Is there a complete gap above band 4 of a tetragonal lattice with space group P4₃2₁2?

An atom in the infinite continuum has H = −∇² + V with

V = 1.5 (sin x cos z − sin x sin z + sin y cos z + sin y sin z) − 1.5 [sin(x + y) cos z + sin(x − y) sin z].

The coordinates are the phases bᵢ·r of the cell's reciprocal basis, so ∇² = ∂x² + ∂y² + 0.75∂z², with energies in units of ħ²b₁²/2m. Reciprocal vectors G = (h, j, l) have integer entries, and |G|² = h² + j² + 0.75l². Bound Δ = min E₅(k) − max E₄(k), over the whole Brillouin zone of the primitive cell.

Bounds are rounded outwards (lower ones down, upper ones up), and squared distances are rounded up. Percentages and bounds on Δ come from the printed numbers, unless marked “before rounding” or “by slope”.

Term by term V ≥ −(1.5×4 + 1.5×2) = −9, and subdividing the cell proves V ≥ v = −3.9. Treated as separate oscillators (uncertified), the wells give Δ ≈ 1.3.

well at (in units of π) | per primitive cell | V | curvatures κ | quanta √(2κ) | lowest level
(2/3, 2/3, 1) | 4 | −3.90 | 0.885, 3.34, 3.90 | 1.33, 2.58, 2.79 | −0.55

Symmetry and time reversal leave 1/16 of the zone, a polyhedron with corners Γ = (0, 0, 0), Z = (0, 0, 1/2), X = (1/2, 0, 0), R = (1/2, 0, 1/2), M = (1/2, 1/2, 0) and A = (1/2, 1/2, 1/2), where |k|² ≤ 11/16. Plane waves up to a cutoff give upper bounds. On the rest H(k) ≥ d(G) = (|G| − |k|max)² − 3.9. If every d exceeds 0.3, subtracting Σ V|G⟩⟨G|V/(d − 0.3) over them (Schur) gives a lower matrix, whose levels below 0.3 are lower bounds at every k. Where a coarse search puts the edges, the two matrices give:

G² up to | waves | least d | E₄ at Γ | E₅ at Γ
3 | 29 | (√4 − 0.829)² − 3.9 ≈ −2.5 | ≤ −0.324, no lower bound | ≤ 0.198, no lower bound
5.75 | 81 | (√6.75 − 0.829)² − 3.9 ≈ −0.8 | ≤ −0.498, no lower bound | ≤ −0.043, no lower bound
9.75 | 147 | (√10 − 0.829)² − 3.9 ≈ 1.5 | [−0.605, −0.576] | [−0.157, −0.090]
14.75 | 277 | (√15.75 − 0.829)² − 3.9 ≈ 6.0 | [−0.5825, −0.5810] | [−0.1018, −0.1001]
20 | 455 | (√20.75 − 0.829)² − 3.9 ≈ 10.0 | [−0.581606, −0.581541] | [−0.100764, −0.100705]

With 455 waves, the symmetry points and corners show that Δ ≤ −0.1 + 0.582 = 0.482:

k | levels for V = 0 | lower bands, roughly | E₄ | E₅
Γ | 0, 3/4 (×2), 1 (×4) | −1.26, −0.93, −0.93 | [−0.582, −0.581] | [−0.101, −0.100]
Z | 3/16 (×2), 19/16 (×8) | −1.17, −1.17, −0.69 | [−0.687, −0.686] | [−0.012, −0.011]
X | 1/4 (×2), 1 (×4) | −1.12, −1.12, −0.79 | [−0.788, −0.787] | [0.059, 0.060]
R | 7/16 (×4), 23/16 (×8) | −1.11, −1.11, −0.81 | [−0.807, −0.806] | [0.101, 0.102]
M | 1/2 (×4), 5/4 (×8) | −0.98, −0.98, −0.97 | [−0.975, −0.974] | [0.194, 0.195]
A | 11/16 (×8) | −0.98, −0.98, −0.98 | [−0.977, −0.976] | [0.221, 0.223]

In between, use that H(k) − |k|² is affine in k. Cut the domain into eight cells and freeze the four lowest states of each centre. Their top Ritz value is at least E₄ and convex in k, so the corners prove E₄ ≤ −0.392:

corners (worst 6 cells) | top Ritz value there
Γ, Z, R, (1/4, 1/4, 1/4) | −0.392, −0.557, −0.625, −0.659
Γ, X, (1/4, 1/4, 0), (1/4, 1/4, 1/4) | −0.423, −0.659, −0.685, −0.673
Γ, X, (1/4, 0, 1/4), (1/4, 1/4, 1/4) | −0.433, −0.672, −0.651, −0.653
(1/4, 1/4, 1/4), Z, R, A | −0.695, −0.468, −0.693, −0.793
(1/4, 1/4, 1/4), X, M, A | −0.692, −0.589, −0.876, −0.813
(1/4, 1/4, 1/4), X, R, A | −0.694, −0.622, −0.696, −0.789

For E₅, cut the domain afresh, and in each cell add to the lower matrix a large multiple of the projector on the centre's four lowest states. That has rank four, so the least eigenvalue μ is still at most E₅. For any point c, μ − |k − c|² is concave in k, so its least value at the corners bounds the whole cell. With rounded entries this gives E₅ ≥ −0.189:

corners (worst 6 cells) | μ there | c | squared distance to c | least difference
Γ, Z, R, (1/4, 1/4, 1/4) | −0.152, −0.063, 0.038, −0.022 | (0.14, 0, 0.14) | 0.035, 0.117, 0.227, 0.084 | −0.189
Γ, X, (1/4, 1/4, 0), (1/4, 1/4, 1/4) | −0.171, 0.011, −0.019, −0.003 | (0.07, 0, 0) | 0.005, 0.185, 0.095, 0.142 | −0.176
Γ, X, (1/4, 0, 1/4), (1/4, 1/4, 1/4) | −0.164, 0.018, −0.036, −0.019 | (0.07, 0, 0) | 0.005, 0.185, 0.080, 0.142 | −0.169
(1/4, 1/4, 1/4), Z, R, A | 0.002, −0.124, 0.040, 0.103 | (0.14, 0.14, 0.5) | 0.072, 0.040, 0.150, 0.260 | −0.164
(1/4, 1/4, 1/4), X, M, A | −0.009, −0.051, 0.151, 0.108 | (0.5, 0.16, 0.16) | 0.077, 0.045, 0.135, 0.203 | −0.096
(1/4, 1/4, 1/4), X, R, A | −0.005, −0.016, 0.046, 0.095 | (0.5, 0.19, 0.19) | 0.069, 0.064, 0.109, 0.169 | −0.080

Conversely, E₄ ≥ −0.581606 at Γ and E₅ ≤ −0.100705 there too, so Δ ≤ 0.480901. The slack is the distance to that, as a share of its size. Now bisect the worst cell repeatedly, each half keeping its parent's bound if that is better. Here the corner values and distances aren't rounded. For comparison, the last column uses only that √(E + 3.9) has slope at most 1 in k, with at least as many cells.

cells | max E₄ ≤ | min E₅ ≥ | Δ ≥ | slack | time | Δ ≥, by slope
3 + 3 | −0.250 | −0.308 | −0.058 | 112% | 2.3 s | −2.747
8 + 8 | −0.392 | −0.187 | 0.205 | 57% | 7.2 s | −1.998
40 + 40 | −0.5738 | −0.1026 | 0.4712 | 2.0% | 37 s | −0.860
200 + 200 | −0.58154 | −0.10077 | 0.48077 | 0.027% | 230 s | −0.185

So 0.48077 ≤ Δ ≤ 0.480901, and the gap is complete. Before rounding, the cutoff's uncertainty in the two levels behind the upper bound makes up nearly all of this interval. Discarding the cells whose bounds rule them out puts the maximum within 0.026 of Γ and the minimum within 0.083 of Γ, up to symmetry. The oscillator estimate is about 2.7 times the gap.

The same proof at other depths gives:

V scaled by | max E₄ | min E₅ | Δ
0.25 | [0.931, 0.933] | [0.761, 0.765] | [−0.172, −0.166]
0.5 | [0.539, 0.540] | [0.648, 0.650] | [0.108, 0.111]
0.75 | [0.017, 0.019] | [0.304, 0.305] | [0.285, 0.288]
1 | [−0.581606, −0.58154] | [−0.10077, −0.100705] | [0.48077, 0.480901]

The gap opens between 0.25 and 0.5 times this depth.